Barta bounds for the odd (0,2) level of charges 3 and 2 in a plane at R = 2.5

An electron in ℝ² has H = −½Δ − 3/r_A − 2/r_B in atomic units, with A and B fixed 2.5 apart. With ξ = (r_A+r_B)/2.5 and η = (r_B−r_A)/2.5, the odd (0,2) state is y f(ξ)g(η), y being the coordinate across the axis, where f has no node and g has 2 nodes. We enclose its energy E without any integral.

Bounds are rounded outwards (lower ones down, upper ones up). Gaps come from the printed bounds.

For E = −(8/25)p², 2r_Ar_B(H−E) acts on fg as the sum of
X = −(ξ²−1)∂² − 3ξ∂ + p²(ξ²−1) − 12.5ξ and Y = −(1−η²)∂² + 3η∂ + p²(1−η²) − 2.5η.
X's lowest eigenvalue α and Y's third β grow with p and cancel at this level, so α + β ≥ 0 at some p proves E ≥ −(8/25)p². Barta's inequality, applied between the nodes, keeps them within the ranges of Xf/f and Yg/g for trial functions with the right numbers of nodes. These ratios have poles unless Xf and Yg vanish at the nodes.

From below, take p = 1.96, t = (ξ−1)/(ξ+1) in [0,1), and f = (ξ+1)^(1.689) e^(−1.96ξ)h(t). Then Xf/f has the term (3.92×3.189 − 12.5)ξ ≥ 0.00088, and the rest is −9.1544 − 3.6972t − [t(1−t)²h″ + (1.5 − 6.462t − 2.878t²)h′]/h. Put h = exp(∫v dt) with v = 0.481. That makes the rest
−9.8759 − 0.8204t + 1.8470t² − 0.2314t³,
whose turning and end values are −9.8759 at t = 0, −9.9697 at 0.23 and −9.0806 at 1. Adding the ξ term's 0.00088, α ≥ −9.969.
Put g = (η+0.433)(η−0.631)exp(∫v dη) with v = ℓ + (η+0.433)(η−0.631)(−0.039 − 0.02η), where ℓ ≈ 0.3408 + 0.4627η has the least degree that makes Yg vanish at −0.433 and 0.631. Then Yg/g = 3.8416 − 2.5η − 3.8416η² − (1−η²)(0.5995 + 0.2645η + 0.1419η² − 0.0474η³ − 0.0178η⁴ + 0.0014η⁵ + 0.0004η⁶) + 3η(0.3515 + 0.4759η − 0.0350η² − 0.02η³) − (−6.8106 − 1.6947η − 1.9464η² + 0.1481η³ + 0.08η⁴), the last bracket coming from differentiating the factor (η+0.433)(η−0.631). That is
10.0527 − 0.0153η − 0.0098η² + 0.0587η³ + 0.0197η⁴ − 0.0488η⁵ − 0.0182η⁶ + 0.0014η⁷ + 0.0004η⁸,
whose turning and end values are 10.0488 at η = −1, 10.0472 at −0.88, 10.0551 at −0.27, 10.0487 at 0.37, 10.0521 at 0.76 and 10.0407 at 1. So β ≥ 10.040, α + β ≥ 0.071, and E ≥ −(8/25)(1.96)² ≥ −1.230. Here and below, coefficients are shown rounded, but each step and value uses the exact ones.

From above, take p = 1.91, and f = (ξ+1)^(1.77) e^(−1.91ξ)h(t). Then Xf/f has the term (3.82×3.27 − 12.5)ξ ≤ −0.0086, and the rest is −9.416 − 4.018t − [t(1−t)²h″ + (1.5 − 6.1t − 3.04t²)h′]/h. Put h = exp(∫v dt) with v = 0.44. That makes the rest
−10.076 − 1.528t + 1.725t² − 0.194t³,
whose turning and end values are −10.076 at t = 0, −10.434 at 0.48 and −10.073 at 1. Adding the ξ term's −0.0086, α ≤ −10.08.
Put g = (η+0.43)(η−0.63)exp(∫v dη) with v = ℓ + (η+0.43)(η−0.63)(−0.04 − 0.02η), where ℓ ≈ 0.343 + 0.445η has the least degree that makes Yg vanish at −0.43 and 0.63. Then Yg/g = 3.648 − 2.5η − 3.648η² − (1−η²)(0.584 + 0.253η + 0.124η² − 0.047η³ − 0.017η⁴ + 0.001η⁵ + 0.0004η⁶) + 3η(0.354 + 0.458η − 0.036η² − 0.02η³) − (−6.860 − 1.703η − 1.875η² + 0.152η³ + 0.08η⁴)
= 9.924 + 0.013η + 0.061η² + 0.040η³ + 0.001η⁴ − 0.049η⁵ − 0.017η⁶ + 0.001η⁷ + 0.0004η⁸,
whose turning and end values are 9.964 at η = −1, 9.924 at −0.12, 9.978 at 0.91 and 9.975 at 1. So β ≤ 9.98, α + β ≤ −0.1, and E ≤ −(8/25)(1.91)² ≤ −1.167.

At p = 1.96, α's floor −9.969 becomes −12.86 without the coefficient 0.481. At p = 1.96, β's floor 10.040 becomes 9.33 with the node −0.433 at −0.483, 8.81 with the node −0.433 at −0.383, 7.81 with the node 0.631 at 0.581, 8.76 with the node 0.631 at 0.681, 9.94 without the coefficient −0.039 and 10.020 without the coefficient −0.02. Without (ξ+1)^(1.689), Xf/f would fall like −6.62ξ and give no bound.

Tuning p, the nodes and the polynomials in the two exponents, of the listed degrees in t and η, gives these bounds on E. It starts from a fit to the finite-difference results below. The slack is how far the floors lie under α and β at the true p.
degrees | lower | upper | gap/(−E) | slack under α, β | time
0, 2 | −1.54 | −1.07 | 39% | 3, 0.07 | 0.1 s
0, 3 | −1.53 | −1.08 | 37% | 3, 0.02 | 90 ms
1, 4 | −1.220 | −1.186 | 2.8% | 0.03, 0.002 | 0.1 s
1, 5 | −1.219 | −1.186 | 2.7% | 0.03, 0.0006 | 0.2 s
2, 6 | −1.2163 | −1.2150 | 0.11% | 0.007, 6×10⁻⁵ | 0.2 s
3, 8 | −1.21545 | −1.21534 | 0.0091% | 0.0001, 2×10⁻⁶ | 0.2 s
4, 10 | −1.2154362 | −1.2154304 | 0.00048% | 3×10⁻⁵, <10⁻⁶ | 0.2 s

Finite differences, uncertified, give E ≈ −1.21543 and α = −β ≈ −10.03, with g vanishing at η ≈ −0.432 and 0.631.